The best order of 7 unequal ions on a ring

7 classical particles move on a circle of radius 1: 2 of kind A (charge q = 2), 4 of kind B (charge q = 3) and 1 of kind C (charge q = 4). A pair at chord distance r adds qq′/r. Find the order in the ground state, and enclose its energy E₀.

Bounds, including the cost of other orders, are rounded outwards (lower ones down, upper ones up), and the closest rival's energy down and its slack up. Percentages come from the printed bounds.

Clusters first. Each pair is best off diametrically opposite, which gives AA 1 × 2, AB 8 × 3, AC 2 × 4, BB 6 × 4.5, BC 4 × 6. So E₀ ≥ 85. The sum of a triple's three such pair energies has the minimum (certified as below) AAB 9.206 (×4), AAC 11.437 (×1), ABB 12.079 (×12), ABC 14.893 (×8), BBB 15.588 (×4), BBC 19.019 (×6). Each pair lies in 5 triples, and dividing the total by 5 gives E₀ ≥ 97.76. The 35 clusters of 4, divided by 10, give 107.81. The 21 clusters of 5, divided by 10, give 116.14.

In a fixed cyclic order a pair's angle θ stays between 0 and 2π, and with r = 2 sin(θ/2) its energy has a second derivative of at least (1/8)qq′. Under shifts δ with Σqδ = 0, the pairs' Taylor terms ½ × (1/8)qq′(δ − δ′)² add up to (5/4)Σqδ², as Σq = 20. So trial angles with net torques G (per radian) bound their whole order by E ≥ E_trial − Σ (1/5)G²/q. Take ABBBBAC at 0, 47.1, 100.7, 154.5, 208.1, 255.2, 307.6 degrees. For each later particle, a row gives the distance, the pair energy and the torque on that particle, each calculated from the angles.
A₁ | 0.799, 7.508462, 8.6136 | 1.54, 3.896323, 1.6145 | 1.951, 3.075843, 0.348 | 1.94, 3.092515, −0.387 | 1.585, 2.524329, −0.972 | 0.883, 9.059903, −9.2061
B₂ | 0.902, 9.980537, 9.8791 | 1.612, 5.583623, 2.0508 | 1.973, 4.562573, 0.3818 | 1.94, 3.092515, −0.387 | 1.526, 7.861301, −3.3275
B₃ | 0.905, 9.946187, 9.8025 | 1.612, 5.583623, 2.0508 | 1.951, 3.075843, 0.348 | 1.945, 6.169201, −0.7377
B₄ | 0.902, 9.980537, 9.8791 | 1.54, 3.896323, 1.6145 | 1.945, 6.169201, 0.7377
B₅ | 0.799, 7.508462, 8.6136 | 1.526, 7.861301, 3.3275
A₆ | 0.883, 9.059903, 9.2061
particle | G | slack
A₁ | −0.011 | 1.2×10⁻⁵
B₂ | 0.0164 | 1.8×10⁻⁵
B₃ | 0.03 | 6.0×10⁻⁵
B₄ | −0.03 | 6.0×10⁻⁵
B₅ | −0.0164 | 1.8×10⁻⁵
A₆ | 0.011 | 1.2×10⁻⁵
C₇ | 0 | 0
The rows' pair energies sum to 29.157375 + 31.080549 + 24.774854 + 20.046061 + 15.369763 + 9.059903. The minimum for ABBBBAC is therefore in [129.48832, 129.48851].

trial for ABBBBAC | lower | upper | gap/E₀
equal spacing | 127.7 | 129.8 | 1.6%
equilibrium rounded to 5° | 128.5 | 129.7 | 0.93%
equilibrium rounded to 1° | 129.438 | 129.494 | 0.043%
equilibrium rounded to 0.1° | 129.48832 | 129.48851 | 0.00015%
Measured from the final upper bound, the cluster bounds leave 34%, 25%, 17% and 10%.

The closest rival, ABBBABC, taken at 0, 47.2, 100.7, 154.2, 201, 248, 307.4, has the torques −0.001, −0.049, 0.028, −0.005, 0.009, −0.033, 0.051, so it can't go below its energy less its slack, 129.5186 − 0.0005 = 129.5181. Certifying all 9 orders (up to rotation and reflection) at their equilibria, in interval arithmetic, took 0.02 s.
rank | order | spacings, each to the nearest degree | E, at least
1 | ABBBBAC | 47, 54, 54, 54, 47, 52, 52 | 129.48848
2 | ABBBABC | 47, 54, 53, 47, 47, 59, 53 | 129.5186
3 | ABBABBC | 47, 53, 47, 47, 54, 60, 53 | 129.5246
4 | ABABBBC | 47, 47, 47, 54, 54, 60, 53 | 129.5292
5 | ABBABCB | 47, 53, 47, 47, 60, 60, 47 | 129.5525
6 | AABBBBC | 40, 46, 53, 54, 54, 60, 52 | 129.5572
7 | ABABBCB | 47, 46, 47, 54, 60, 60, 47 | 129.5636
8 | AABBBCB | 40, 46, 53, 54, 60, 60, 47 | 129.600
9 | AABBCBB | 40, 46, 54, 60, 60, 54, 46 | 129.606
The first equilibrium's energy is at most 129.48849. So 129.48848 ≤ E₀ ≤ 129.48849, and the ground state is ABBBBAC. Any inequivalent order costs at least 0.030 more, about 0.023% of E₀.